Ground state of 6 logarithmic charges on the half-line x > −2 beside 2 fixed charges

6 classical unit charges move on the half-line x > −2, with the pair energy −ln|x − x′|. Each also has the energy U(x) = x − 3 ln|x + 2| − 2 ln|x|, from a uniform field, a charge 3 fixed at −2 and a charge 2 fixed at 0. Find the lowest energy E₀, and how many charges lie on each side of 0.

Bounds, including the cost of any other n, are rounded outwards (lower ones down, upper ones up). Gaps come from the printed bounds.

With the order fixed, and the number n of charges left of 0, every term is convex, so the energy lies above its tangent plane and a stationary point is that sector's minimum. Following Stieltjes, let y = Π(x − x_i). The force on x_i from the other mobile charges is y″/(2y′), and must equal U′ = 1 − 3/(x + 2) − 2/x. So (x² + 2x)y″ + (−2x² + 6x + 8)y′ vanishes at all 6 zeros of y, and is a multiple of y. The leading power fixes the factor as −12x + λ, with λ still free.

Moving −12xy to the left leaves a tridiagonal eigenvalue problem for λ:
1 ↦ 12x
x ↦ 10x² + 6x + 8
x² ↦ 8x³ + 14x² + 20x
x³ ↦ 6x⁴ + 24x³ + 36x²
x⁴ ↦ 4x⁵ + 36x⁴ + 56x³
x⁵ ↦ 2x⁶ + 50x⁵ + 80x⁴
x⁶ ↦ 66x⁶ + 108x⁵
The leading minors of λ minus this matrix, by the three-term recursion, are
λ
λ² − 6λ − 96
λ³ − 20λ² − 212λ + 1344
λ⁴ − 44λ³ − 20λ² + 8160λ − 4608
λ⁵ − 80λ⁴ + 1228λ³ + 15600λ² − 227136λ − 285696
λ⁶ − 130λ⁵ + 4908λ⁴ − 31720λ³ − 1000736λ² + 8459904λ + 15759360
λ⁷ − 196λ⁶ + 13272λ⁵ − 338368λ⁴ + 827536λ³ + 71138880λ² − 493532928λ − 978407424

The last has 7 real roots. Each gives a y with a different n, as isolating its zeros in interval arithmetic shows, so every sector is covered. Σx and E use the unrounded zeros.
λ | Σx | zeros | n | E, at least
−13.012 | 39.506 | 1.356, 2.811, 4.637, 6.927, 9.863, 13.912 | 0 | −39.7219
−1.617 | 33.809 | −1.152, 2.094, 3.983, 6.304, 9.258, 13.32 | 1 | −40.402044
10.573 | 27.714 | −1.364, −0.779, 3.128, 5.546, 8.546, 12.636 | 2 | −37.9643
24.376 | 20.812 | −1.494, −1.038, −0.54, 4.485, 7.622, 11.777 | 3 | −32.3260
40.118 | 12.941 | −1.586, −1.213, −0.799, −0.39, 6.294, 10.637 | 4 | −23.2148
57.881 | 4.059 | −1.656, −1.343, −0.99, −0.627, −0.295, 8.97 | 5 | −10.2811
77.682 | −5.841 | −1.709, −1.443, −1.139, −0.816, −0.503, −0.23 | 6 | 6.9121
Each sector attains its E, so −40.402044 ≤ E₀ ≤ −40.402043, with n = 1. Any other n costs at least 0.68 more. For n = 1, y ≈ x⁶ − 33.81x⁵ + 409.3x⁴ − 2115x³ + 3908x² + 1511x − 7473.

Cluster bounds, for comparison. Averaging over all subsets of m charges, E is 30/(m(m − 1)) times the mean energy of a subset in the weaker field tU, with t = (m − 1)/5. The same equation gives a subset's minimum. The last column is the gap per pair, relative to the unit coupling.
m | t | best positions | minimum | factor | lower bound | gap
2 | 1/5 | 2.272, 10.857 | −3.20999 | 15 | −48.150 | 52%
3 | 2/5 | 1.819, 5.702, 12.207 | −8.79377 | 5 | −43.969 | 24%
4 | 3/5 | −1.14, 3.065, 6.716, 12.083 | −16.90343 | 5/2 | −42.259 | 12%
5 | 4/5 | −1.147, 2.449, 4.945, 8.206, 12.804 | −27.47665 | 3/2 | −41.215 | 5.4%